Eight neutrons in the 0j15/2 shell with a delta force: bounds on the ground state

Eight neutrons occupy one j = 15/2 orbit, a finite basis of 16 states. In MeV,
H = −2 n₀ − 0.49 n₂ − 0.27 n₄ − 0.18 n₆ − 0.13 n₈ − 0.09 n₁₀ − 0.06 n₁₂ − 0.04 n₁₄,
where n_J counts the pairs of angular momentum J = 0, 2, …, 14. The pair energies are those of an attractive contact force, scaled and rounded. Bound E, the lowest of the 526 levels with any total spin I.

Bounds are rounded outwards (lower ones down, upper ones up), and the certificate's collected terms down. Gaps and percentages come from the printed numbers.

⟨H⟩ depends only on the mean n_J ≥ 0, so minimizing it under any conditions that every state obeys bounds E from below. There are 8·7/2 = 28 pairs, so E ≥ 28·(−2) = −56. That minimum has n₀ = 28.

The square of the rank-k multipole operator (k = 1, …, 15) can't be negative. Recoupled into pairs, it is G_k = 8 + 2 Σ R_k(J) n_J ≥ 0, with R_k(J) = −16{15/2 15/2 J; 15/2 15/2 k} (a 6j symbol). With v particles unpaired (the seniority), the quasi-spin Casimir gives n₀ = (8 − v)(10 − v)/32. The levels divide into 1 with v = 0, 7 with v = 2, 78 with v = 4, 252 with v = 6 and 188 with v = 8, so n₀ ≤ 5/2.

Of these 16 inequalities the minimum violates nine. Each step imposes the violated one that raises the bound most. Only the closest runners-up are named, and bounds come from the unrounded minima.
1. G₁₅ ≈ 8 − 2 n₀ − 1.3725 n₂ − 0.5635 n₄ − 0.1342 n₆ − 0.0175 n₈ − 0.0011 n₁₀ − 3×10⁻⁵ n₁₂ − 2×10⁻⁷ n₁₄ is −48 there. Imposing G₁₅ ≥ 0 gives E ≥ −10.7239, at n₀ ≈ 3.79 and n₈ ≈ 24.21. In its place, n₀ ≤ 5/2 would give −17.4950, G₃ (which was −48) would give −25.1428 and G₅ (which was −48) would give −25.1902.
2. Imposing n₀ ≤ 5/2 gives E ≥ −9.4096, at n₀ = 5/2, n₆ ≈ 21.89 and n₈ ≈ 3.61. In its place, G₁₃ (which was −12) would give −9.4217, G₁ (which was −21) would give −10.0194 and G₅ (which was −13) would give −10.1965.
3. G₁ = 8 − (510 n₀ + 486 n₂ + 430 n₄ + 342 n₆ + 222 n₈ + 70 n₁₀ − 114 n₁₂ − 330 n₁₄)/255 is −29.5 there. Imposing G₁ ≥ 0 gives E ≥ −8.2027, at n₀ = 5/2, n₂ ≈ 0.965, n₆ ≈ 12.49 and n₁₄ ≈ 12.05. In its place, G₁₃ (which was −15) would give −8.5406.
4. G₁₃ ≈ 8 − 2 n₀ + 0.4471 n₂ + 0.474 n₄ − 0.7567 n₆ − 0.5047 n₈ − 0.0927 n₁₀ − 0.0054 n₁₂ − 0.0001 n₁₄ is −6.02 there. Imposing G₁₃ ≥ 0 gives E ≥ −8.0640, at n₀ = 5/2, n₂ ≈ 0.276, n₄ ≈ 4.33, n₈ ≈ 10.26 and n₁₄ ≈ 10.63. In its place, G₇ (which was −8.9) would give −8.1597.
5. G₅ = 8 − (25194 n₀ + 9386 n₂ − 8758 n₄ − 7462 n₆ + 6738 n₈ + 4914 n₁₀ − 9438 n₁₂ + 11154 n₁₄)/12597 is −9.10 there. Imposing G₅ ≥ 0 gives E ≥ −8.0247, at n₀ = 5/2, n₄ ≈ 4.397, n₆ ≈ 3.212, n₈ ≈ 5.217, n₁₂ ≈ 3.702 and n₁₄ ≈ 8.971. In its place, G₁₁ (which was −2.1) would give −8.0247.
Now all 16 hold. For a certificate, subtract the conditions with rounded multipliers, collect terms, and give all 28 pairs the lowest coefficient:
H ≥ H − 0.27506 G₁₅ − 1.2333 (5/2 − n₀) − 0.032772 G₁ − 0.031604 G₁₃ − 0.0048559 G₅
≥ −5.837586 − 0.078117 n₀ − 0.060518 n₂ − 0.078108 n₄ − 0.078109 n₆ − 0.078109 n₈ − 0.075868 n₁₀ − 0.078109 n₁₂ − 0.078109 n₁₄
≥ −5.837586 − 28·0.078117 ≥ −8.0249. The unrounded certificate, which isn't printed, proves the stronger −8.0247.
Leaving out one group at a time, the linear program falls to −15.8529 without the odd-rank G_k, and can spare seniority or the even-rank G_k.

Trial states in this sector bound E from above. The best vector in 526 determinants (30 ms), with n_J ≈ 2.50, 1.07, 1.94, 2.79, 3.65, 4.48, 5.35, 6.23, gives E ≤ −7.9957. (The state of seniority 0 does as well, to four decimals.) The best vector's excess of 0.0292 MeV over −8.0249 comes from the certificate's terms (multiplier times value in the unrounded state), led by 0.017599·1.07 for n₂ (64%) and 0.002249·4.48 for n₁₀ (35%).

For O of the form a†a†a† (T1) or a†a†a (T2), the three-body terms of O†O + OO† ≥ 0 cancel, which leaves 40 matrix conditions on the n_J, of size ≤ 8. Step 5 violates 25, above all T2 at rank 7/2. That one implies −18 n₀ + 76 n₂ + 41 n₄ − 28 n₆ + 3 n₈ + 100 n₁₀ − 4 n₁₂ − 42 n₁₄ ≥ 0, where step 5 has −331, and this cut alone gives −8.0150. With all 40, a minimum (uncertified) has n_J ≈ 2.50, 1.07, 1.94, 2.79, 3.65, 4.48, 5.35, 6.23.
conditions | E ≥ | gap | time
sum rules | −56.0000 | 1125% | <1 ms
linear program | −8.0247 | 0.68% | 2 ms
+ T1 | −8.0058 | 0.24% | 30 ms
+ T2 | −7.9958 | 0.0023% | 90 ms
Gaps to the upper bound are shares of the 4.2670 MeV of binding below −3.7287, the mean energy of all states. So −7.9958 ≤ E ≤ −7.9957 MeV, with the lower bound from the T2 row, whose own certificate isn't printed.

For neighbouring particle numbers, the two lower bounds and the upper one are:
neutrons | levels | linear program | + T1, T2 | E ≤
6 | 338 | −6.02 | −6.00 | −5.99
7 | 468 | −6.33 | −6.23 | −5.99
8 | 526 | −8.03 | −8.00 | −7.99
9 | 468 | −8.33 | −8.23 | −7.99
10 | 338 | −10.01 | −10.00 | −9.99
The second difference E(7) + E(9) − 2E(8) is therefore between 1.52 and 2.02 MeV. So E(8) lies below the mean of its neighbours.